Temple and Schur bounds for Cr₄Cu as a centred tetrahedron

Sites 1, 2, 3, 4 are Cr³⁺ (s = 3/2); site 5 is Cu²⁺ (s = 1/2). H = Σ J Sᵢ·Sⱼ over 10 bonds (model values, cm⁻¹):
J = 18 on 1–3
J = 16 on 1–4, 2–3, 2–4, 3–4
J = 11 on 1–2
J = 10 on 1–5, 2–5, 3–5, 4–5
Bound E(S), the lowest energy of total spin S, and find the ground state's spin.

Bounds are rounded outwards (lower ones down, upper ones up), and the terms of Schur's sum are rounded up. Errors and differences come from the printed numbers.

With S(…) summing spins, H is H₀ = 11 S₁·S₂ + 16 S(1,2)·S₄ + 16 S(1,2,4)·S₃ + 10 S(1,2,3,4)·S₅ plus V = 2 S₁·S₃. If S(1,2), S(1,2,4) and S(1,2,3,4) have spins a, b and c, H₀ has Kambe's levels ε = −2.5 a(a+1) + 3 c(c+1) + 5 S(S+1) − 105. Also 2 S₁·S₃ ≥ −2×(3/2)×(3/2 + 1) = −7.5.

By Weyl, a sector's nth level is at least its nth ε − 7.5; ρ is this bound for n = 2. Its first Kambe state has ⟨H⟩ = η ≥ E, where each bond of V adds J × projection factors × the dot product of the groups it joins. V's squared elements w to other states follow from 6j symbols, and only nonzero ones are listed. Temple gives E ≥ η − Σw/(ρ − η) if η < ρ. The Schur complement gives E ≥ L if L < ρ and Σ w/(ε − 7.5 − L) ≤ η − L.

S = 1/2, 13 multiplets: (a, b, c) = (3, 3/2, 0) at ε = −131.25, (3, 3/2, 1) at −125.25, (3, 5/2, 1) at −125.25, (2, 3/2, 0) at −116.25, …
  η = −131.25 + 2×(4/5)×(−15/4) = −137.25, and ρ = −132.75.
  To (2, 3/2, 0) at −116.25: w = 2²×63/80 = 3.15
  Temple: E ≥ −137.25 − 3.15/4.5 ≥ −137.950.
  Schur: L = −137.48 works, as 3.15/13.73 ≤ 0.2295 ≤ 0.23.

S = 3/2, 20 multiplets: (a, b, c) = (3, 3/2, 1) at ε = −110.25, (3, 5/2, 1) at −110.25, (3, 3/2, 2) at −98.25, (3, 5/2, 2) at −98.25, …
  η = −110.25 + 2×(4/5)×(−11/4) = −114.65. The lowest ε is degenerate, so Weyl's E ≥ −117.75 stands.

Diagonalization certifies −137.426444 ≤ E(1/2) ≤ −137.426443. Errors from that upper end, relative to η − E ≈ −137.25 + 137.426443 = 0.176443, with Schur and Ritz keeping the lowest Kambe states exactly:
  Weyl: ≥ −138.75 (750%)
  Temple: ≥ −137.950 (297%)
  1 to 3 states: ≥ −137.48 (30%), ≤ −137.25 (100%)
  7 states: ≥ −137.42725 (0.46%), ≤ −137.4233 (1.8%)
  9 states: ≥ −137.426444 (<0.01%), ≤ −137.426443 (<0.01%)
Second-order perturbation theory, −137.25 − 3.15/15 ≈ −137.460, is too low by 19% of η − E.

For other spins Weyl gives E(5/2) ≥ −80.75 from (3, 3/2, 2), E(7/2) ≥ −27.75 from (3, 3/2, 3), E(9/2) ≥ 41.25 from (3, 5/2, 4), and no less for the rest. So S = 1/2 is lowest, by between −117.75 + 137.426443 = 19.676443 and −114.65 + 137.426444 = 22.776444 cm⁻¹.